Density-matrix conditions for a 10-site piece of the square lattice in the Hubbard model

The sites, with one orbital each, lie on a square grid:

 1   2
 3   4   5   6
     7   8   9
    10

The 12 nearest-neighbour bonds are 1–2, 3–4–5–6, 7–8–9, 1–3, 2–4, 4–7, 5–8, 6–9 and 7–10. The Hamiltonian is H = −t Σ hᵢⱼ + U Σ nᵢ↑nᵢ↓, where hᵢⱼ = Σσ (c†ᵢσ cⱼσ + h.c.) hops along a bond. Here t = 1 and U = 4, so energies are in units of t.

We bound E₀, the lowest energy of this finite lattice model with five electrons and any spin, by minimizing ⟨H⟩ under conditions that every two-electron density matrix obeys. The dual solutions are verified in interval arithmetic.

Bounds are rounded outwards (lower ones down, upper ones up). Gaps, gains and their percentages come from the printed numbers.

The one-electron levels are ±2.675, ±1.820, ±1.160, ±0.434 and 0 (twice), so five free electrons leave an open shell, with one in the orbital at −1.160. The best determinant found gives E₀ ≤ −7.9229 and a Lanczos vector of spin 1/2 over 5400 determinants gives E₀ ≤ −8.7175, a correlation energy of 0.7946.

Averaged over spin rotations and the symmetry (2↔3), the one- and two-electron density matrices have 1883 distinct entries, which fix ⟨H⟩ and are tied by ⟨Σnᵢ⟩ = 5 and ⟨c†c(Σnᵢ − 5)⟩ = 0. Condition D asks for ⟨A†A⟩ ≥ 0 for every combination A of products cc, which gives blocks of 55 singlet and 45 triplet pairs. Alone, it lets all 10 electron pairs take the ground state of two electrons with the one-body terms divided by 4. That energy is at least −1.2065 for a singlet and −1.1236 for a triplet, so E₀ ≥ 10×(−1.2065) = −12.0650. This puts 4.45 electrons in one orbital.

Q does the same for c†c†, and G for c†c less a constant, with 100 charge and 100 spin operators. T1 and T2 ask for ⟨A†A + AA†⟩ ≥ 0 with A made of ccc or of c†cc, in which three-electron terms cancel. Here their terms lie on at most two sites or on one of the 20 connected triples. Symmetry splits the blocks further.

conditions | largest block | seconds | E₀ ≥ | gap/correlation energy
DQ | 46 | 3.1 | −9.447 | 92%
DG | 82 | 4.5 | −8.832 | 14%
DQG | 82 | 6.0 | −8.8121 | 12%
DQG + T1 | 105 | 6.5 | −8.8099 | 12%
DQG + T2 terms within a bond | 82 | 4.7 | −8.8121 | 12%
DQG + T2 terms on any two sites | 228 | 9.9 | −8.8053 | 11%
DQG + T1 + T2 | 324 | 19 | −8.7710 | 6.7%

The optima found violate the missing conditions by these lowest eigenvalues, for A with a unit vector of coefficients over distinct products of spin orbitals.

optimum | Q (singlet, triplet) | G (charge, spin) | T1 (spin ½, 3/2) | T2 (spin ½, 3/2)
D | −1.4, −1.4 | −1.5, −6.7 | −1.3, −1.0 | −4.2, −4.2
DQ | imposed | −0.071, −0.17 | −0.037, −0.0076 | −0.15, −0.15
DG | −0.057, ≥ 0 | imposed | −0.030, ≥ 0 | −0.025, −0.0037
DQG | imposed | imposed | −0.0034, ≥ 0 | −0.011, −0.0048
DQG + T1 | imposed | imposed | imposed | −0.010, −0.0049

A most violated T2 operator at the DQG optimum has 3%, 73% and 24% of its weight on one, two and three sites. Of the 0.0411 that T1 and T2 gain together, T1 alone brings 5% and T2 within bonds 0%. Taking one block out of DQG lowers its unrounded bound by 1.098 for D's singlets, 0.256 for G's spin block, 0.024 for G's charge block, 0.019 for Q's singlets and 0.011 for D's triplets, and by under 0.001 for Q's triplets. Some of the uncertified optimal moments compare with the symmetry-averaged trial state's as follows.

moment | DQ | DQG | all five | trial state
⟨n₁⟩ | 0.516 | 0.506 | 0.504 | 0.504
⟨n₂⟩ | 0.496 | 0.479 | 0.478 | 0.483
⟨n₄⟩ | 0.583 | 0.580 | 0.572 | 0.565
⟨n₅⟩ | 0.497 | 0.503 | 0.500 | 0.498
⟨n₆⟩ | 0.493 | 0.492 | 0.491 | 0.489
⟨n₁↑n₁↓⟩ | 0.007 | 0.019 | 0.020 | 0.021
⟨n₂↑n₂↓⟩ | 0.004 | 0.016 | 0.017 | 0.018
⟨n₄↑n₄↓⟩ | 0.014 | 0.033 | 0.035 | 0.037
⟨n₅↑n₅↓⟩ | 0.005 | 0.019 | 0.021 | 0.024
⟨n₆↑n₆↓⟩ | 0.004 | 0.015 | 0.016 | 0.018
⟨h₁₂⟩ | 0.939 | 0.901 | 0.901 | 0.911
⟨h₂₄⟩ | 0.871 | 0.845 | 0.849 | 0.858
⟨h₄₅⟩ | 0.506 | 0.539 | 0.531 | 0.505
⟨h₄₇⟩ | 0.654 | 0.615 | 0.608 | 0.580
⟨h₅₆⟩ | 0.827 | 0.822 | 0.829 | 0.841
⟨S₁·S₂⟩ | −0.141 | −0.095 | −0.096 | −0.099
⟨S₂·S₄⟩ | −0.128 | −0.091 | −0.089 | −0.089
⟨S₄·S₅⟩ | −0.043 | −0.033 | −0.033 | −0.029
⟨S₄·S₇⟩ | −0.079 | −0.062 | −0.055 | −0.044
natural occupation 2 | 1.955 | 1.867 | 1.853 | 1.871
natural occupation 3 | 0.865 | 0.942 | 0.972 | 0.989
natural occupation 4 | 0.045 | 0.079 | 0.073 | 0.060

As U varies, the first three rungs give these lower bounds.

U | best determinant | trial spin | E₀ ≤ | DQ | DG | DQG | last gap/correlation energy
−4 | −12.941 | 1/2 | −14.065 | −41.640 | −15.032 | −15.021 | 85%
1 | −9.566 | 1/2 | −9.633 | −9.783 | −9.649 | −9.646 | 19%
2 | −8.999 | 1/2 | −9.243 | −9.613 | −9.291 | −9.281 | 16%
4 | −7.9229 | 1/2 | −8.7175 | −9.447 | −8.832 | −8.8121 | 12%
8 | −6.691 | 1/2 | −8.181 | −9.316 | −8.400 | −8.370 | 13%
16 | −6.099 | 1/2 | −7.775 | −9.230 | −8.106 | −8.065 | 17%